How low can the lattice energy of rigid-ion YNbS₄ be, over all crystal structures?

Ions are modelled as classical hard spheres with central point charges: Y³⁺ of radius 0.9 Å, Nb⁵⁺ of radius 0.65 Å and S²⁻ of radius 1.85 Å. Two ions that don't overlap have the energy Z_i Z_j/r, with r in Å, so the unit is e²/(4πε₀ Å), about 14.4 eV. The radii only define a model, which needn't reproduce a real compound. Bound E₀, the infimum of the Ewald energy per formula unit over all periodic arrangements with the composition YNbS₄, at any density and with any cell.

Bounds are rounded outwards (lower ones down, upper ones up). Gaps come from the printed bounds.

Onsager spreads each charge over its ion's surface. By Newton's theorem no pair energy changes, and the total with the self-energies Z²/(2R) is a nonnegative field energy. So E₀ ≥ −(9/0.9 + 25/0.65 + 16/1.85)/2 ≈ −(10 + 38.4615 + 8.6486)/2 ≥ −28.6. Shells of like sign may overlap, since that only lowers their repulsion. So the cations' shells can grow by δ if the anions' shrink by δ. The best δ solves 9/(0.9 + δ)² + 25/(0.65 + δ)² = 16/(1.85 − δ)², and δ = 0.81 gives E₀ ≥ −(9/1.71 + 25/1.46 + 16/1.04)/2 ≈ −(5.2632 + 17.1233 + 15.3846)/2 ≥ −18.89.

The contact distances are Y–Y 1.8, Y–Nb 1.55, Y–S 2.75, Nb–Nb 1.3, Nb–S 2.5, S–S 3.7, and the radius ratios are 0.49 and 0.35. Each structure type (or its antitype) below has its free parameters tuned within a range and is shrunk until ions touch. Only the nearest shells are listed.
type | S around Y | S around Nb | touching, to 0.5% | volume (Å³) | E, at most
zircon (c/a = 1.05) | 4 at 2.75, 4 at 3.88 | 4 at 2.50, 4 at 4.69 | Y–S, Nb–S | 204 | −14.11
TlAlF₄ (c/a = 1.71) | 8 at 4.14, 8 at 5.18 | 6 at 2.62, 16 at 5.85 | S–S | 245 | −13.53
The first is I4₁/amd (origin choice 1) with a = 9.195 and c/a = 1.049, Y at (0, 0, 0), Nb at (0, 0, 1/2), S at (0, 0.218, 0.345).
The zircon type lies 4.78 above the better smearing bound. No shells overlap in it, so all of that is field energy.

More generally, replace each pair energy by a smooth h_ij(r) that is no larger beyond contact. If the matrix of Fourier transforms ĥ_ij(k) is positive semidefinite, the sum of h over all pairs and self-pairs is a sum of squares over k, so E₀ ≥ −[h_YY(0) + h_NbNb(0) + 4h_SS(0)]/2. A semidefinite program takes h_ij as a Gaussian-smoothed pair energy plus a polynomial in r² times a Gaussian, and interval arithmetic verifies it. Its dual is the relaxed optimum, a set of neighbour shells (uncertified, and counted only above 0.02 neighbours) that no crystal need have. Gaps are relative to the best lattice energy found.
method | S touching Y | S touching Nb | h_YY(0), h_NbNb(0), h_SS(0) | lower bound | gap | seconds (per Gaussian width)
ionic radii | – | – | 10.000, 38.462, 2.162 | −28.6 | 103% | –
shifted radii | – | – | 5.263, 17.123, 3.846 | −18.89 | 34% | –
degree 3 | 4.29 | 7.81 | 3.885, 12.088, 3.994 | −15.98 | 13% | 0.3
degree 7 | 4.19 | 7.11 | 3.966, 12.384, 3.717 | −15.61 | 11% | 0.8
degree 15 | 4.12 | 7.03 | 3.958, 12.356, 3.710 | −15.58 | 10% | 1.5
degree 23 | 4.12 | 7.03 | 3.958, 12.357, 3.709 | −15.58 | 10% | 2.7
So −15.58 ≤ E₀ ≤ −14.11.

nearest shells | relaxed optimum | zircon type
Y around Y | 6.95 at 5.04, 2.89 at 6.14 | 4 at 5.19, 8 at 8.09
Nb around Y | 2.22 at 4.80, 0.85 at 7.68 | 2 at 4.82, 4 at 5.19
S around Y | 4.12 at 2.75, 12.6 at 5.21 | 4 at 2.75, 4 at 3.88
Nb around Nb | 9.11 at 4.57, 3.93 at 5.58 | 4 at 5.19, 8 at 8.09
S around Nb | 7.03 at 2.50, 24.4 at 4.95 | 4 at 2.50, 4 at 4.69
S around S | 12.4 at 3.70, 11.6 at 5.57 | 1 at 4.01, 8 at 4.07–4.12
Without the hard cores between like charges, the bound falls to −16.92, and the optimum has S–S pairs at 2.77.